Lower bounds from smaller clusters, for a biexciton with hole masses 2 and 1.5 and electron masses 3 and 1

Four point charges move in continuous three-dimensional space, with H = Σ pᵢ²/2mᵢ + Σᵢ<ⱼ qᵢqⱼ/rᵢⱼ and ħ = 1. Particles 1 to 4 have charges −1, +1, +1, −1 and masses 3, 2, 1.5, 1. E is the bottom of the spectrum, at zero total momentum. Labels such as 12 name groups of particles. Bound E by splitting H.

Bounds are rounded outwards (lower ones down, upper ones up), with the hydrogen molecules' inverse masses and each ν in the sums over pairs rounded down. Gaps, and percentages of them, come from the printed numbers.

If H is split into pieces, E is at least the sum of their ground energies. An attraction −g/r with kinetic energy νk²/2, where the momentum k is conjugate to the separation, has the ground energy −g²/(2ν). An isolated pair has ν = 1/mᵢ + 1/mⱼ:
attracting pairs | g | ν | energy alone
12 | 1 | 5/6 | −0.6
13 | 1 | 1 | −0.5
24 | 1 | 1.5 | −1/3
34 | 1 | 5/3 | −0.3

Drop the repulsions (14, 23) and divide each particle's kinetic energy equally among its attractions. Rounded down, the pairs get ν₁₂ = 5/12; ν₁₃ = 0.5; ν₂₄ = 0.75; ν₃₄ = 5/6, so E ≥ −½[1/(5/12) + 1/0.5 + 1/0.75 + 1/(5/6)] ≥ −3.4667. Better, particle 1 gives 0.62 to 12 and 0.38 to 13; 2 gives 0.84 to 12 and 0.16 to 24; 3 gives 0.75 to 13 and 0.25 to 34; 4 gives 0.54 to 24 and 0.46 to 34. Then ν₁₂ = ν₁₃ = ν₃₄ = 0.6266; ν₂₄ = 0.62, and E ≥ −½[3 × 1/0.6266 + 1/0.62] ≥ −3.2004.

At zero total momentum p₁ can be eliminated, and any combination Σcₙpₙ with cⱼ − cᵢ = 1 (and c₁ = 0) is conjugate to the separation of i and j. A semidefinite program picks
k₁₂ = p₂ + 0.3p₃ + 0.514p₄, ν₁₂ = 0.712
k₁₃ = 0.238p₂ + p₃ + 0.443p₄, ν₁₃ = 0.799
k₂₄ = −0.257p₂ + 0.136p₃ + 0.743p₄, ν₂₄ = 0.98
k₃₄ = 0.104p₂ − 0.34p₃ + 0.66p₄, ν₃₄ = 1.023
To three decimals, Σνk² is 0.833p₂² + 0.999p₃² + 1.332p₄² + 0.667p₂·p₃ + 0.667p₂·p₄ + 0.666p₃·p₄, and twice the kinetic energy is 0.833p₂² + p₃² + 1.333p₄² + 0.667p₂·p₃ + 0.667p₂·p₄ + 0.667p₃·p₄. Unrounded, the latter minus the former is positive semidefinite. So E ≥ −½[1/0.712 + 1/0.799 + 1/0.98 + 1/1.023] ≥ −2.3270.

A triple can also keep part of a repulsion. Each takes a positive part of the kinetic form, which fixes its three ν (rounded here, with their shares of the isolated values; the rest of each is spent in triples that lack that pair). Its energy is at least inf (hφ)/φ for its Hamiltonian h and any φ > 0 (Barta). Here log φ is a polynomial of 255 terms in compactified distances, and Bernstein expansions verify the infimum. With optimized shares:
123: potential −0.58/r₁₂ − 0.65/r₁₃ + 0.68/r₂₃, with ν₁₂ = 0.4560 (55%), ν₁₃ = 0.5646 (56%), ν₂₃ = 0.2027 (17%). Its pair 13 alone would have −0.3742, and the triple is above −0.37838.
124: potential −0.42/r₁₂ − 0.62/r₂₄ + 0.56/r₁₄, with ν₁₂ = 0.3696 (44%), ν₂₄ = 0.7250 (48%), ν₁₄ = 0.1384 (10%). Its pair 24 alone would have −0.2651, and the triple is above −0.26673.
134: potential −0.35/r₁₃ − 0.59/r₃₄ + 0.44/r₁₄, with ν₁₃ = 0.4118 (41%), ν₃₄ = 0.8447 (51%), ν₁₄ = 0.1307 (9.8%). Its pair 34 alone would have −0.2060, and the triple is above −0.20737.
234: potential −0.38/r₂₄ − 0.41/r₃₄ + 0.32/r₂₃, with ν₂₄ = 0.6427 (43%), ν₃₄ = 0.7028 (42%), ν₂₃ = 0.0217 (1.9%). Its pair 34 alone would have −0.1196, and the triple is above −0.15688.
So E ≥ −0.37838 − 0.26673 − 0.20737 − 0.15688 ≥ −1.0094.

Alternatively, keep all six forces. At each distance R of its nuclei, a hydrogen molecule's electrons lie above the clamped curve W(R), which includes 1/R and is bounded below separately. Let −ε(s) be the resulting lower bound on the nuclear motion sk²/2 + W, so that ε(0) = 1.1746. Reversing all charges, let 2 and 3 play the molecule's electrons, with an inverse mass of at least a = 0.5, and keep only the relative motion of 1 and 4, whose inverse masses, rounded down, add up to ν = 1.3333. Scaling gives s = ν/a ≥ 2.6, and E ≥ −ε/a = −1.0118/0.5 ≥ −2.0236. Better, give a share θ of the whole potential to this molecule, with a = 0.5, and the rest to a second, of opposite charges, in which 1 and 4 play the electrons, with inverse mass b = 0.3333. What is left lets the nuclei vibrate with s = (1.3333 − 2b)/a ≥ 1.3 and (1.1666 − 2a)/b ≥ 0.49. So E ≥ −1.0118θ²/a − 1.0202(1 − θ)²/b, whose maximum, near θ = 0.602, is at least −1.2183. The value ε = 1.0118 isn't set by the well, but is all that is proved about W beyond R = 170.

From above, 200 correlated Gaussians give E ≤ −0.9059, in ball arithmetic. Relative to that energy:
pieces | E ≥ | gap | seconds
pairs, equal shares | −3.4667 | 283% | –
pairs, tuned shares | −3.2004 | 253% | –
pairs, mixed momenta | −2.3270 | 157% | 0.02
triples | −1.0094 | 11% | 64
one hydrogen molecule | −2.0236 | 123% | –
two hydrogen molecules | −1.2183 | 34% | –
Thus −1.0094 ≤ E ≤ −0.9059, from the row for triples. Triples close 93% of the gap that pairs leave.

The rest is uncertified. The triples' own trial energies add up to −1.0017, so up to about 7.4% of their gap comes from bounding them, and the rest from the splitting. With the repulsions dropped, the best triples would give about −2.27. In the Gaussian state the repulsion is 0.302 (14) and 0.319 (23), or 44% of the pairs' gap of 1.4211. Each triple's mean in that state exceeds its bound. The last column is the loss, relative to |E|, of the best splitting without that triple and its copies.
triple | mean | excess, over all copies | loss without it
123 | −0.35529 | 0.02309 | 30%
124 | −0.23975 | 0.02698 | 21%
134 | −0.18190 | 0.02547 | 16%
234 | −0.12904 | 0.02784 | 13%

The relaxations' optimal ⟨1/r⟩, beside the Gaussian state's:
pairs | coupling | pairs' optimum | triples' optimum | Gaussians
12 | −1 | 1.40 | 0.91 | 1.07
13 | −1 | 1.25 | 0.69 | 0.447
14 | +1 | dropped | 0.33 | 0.302
23 | +1 | dropped | 0.34 | 0.319
24 | −1 | 1.02 | 0.53 | 0.357
34 | −1 | 0.978 | 0.53 | 0.560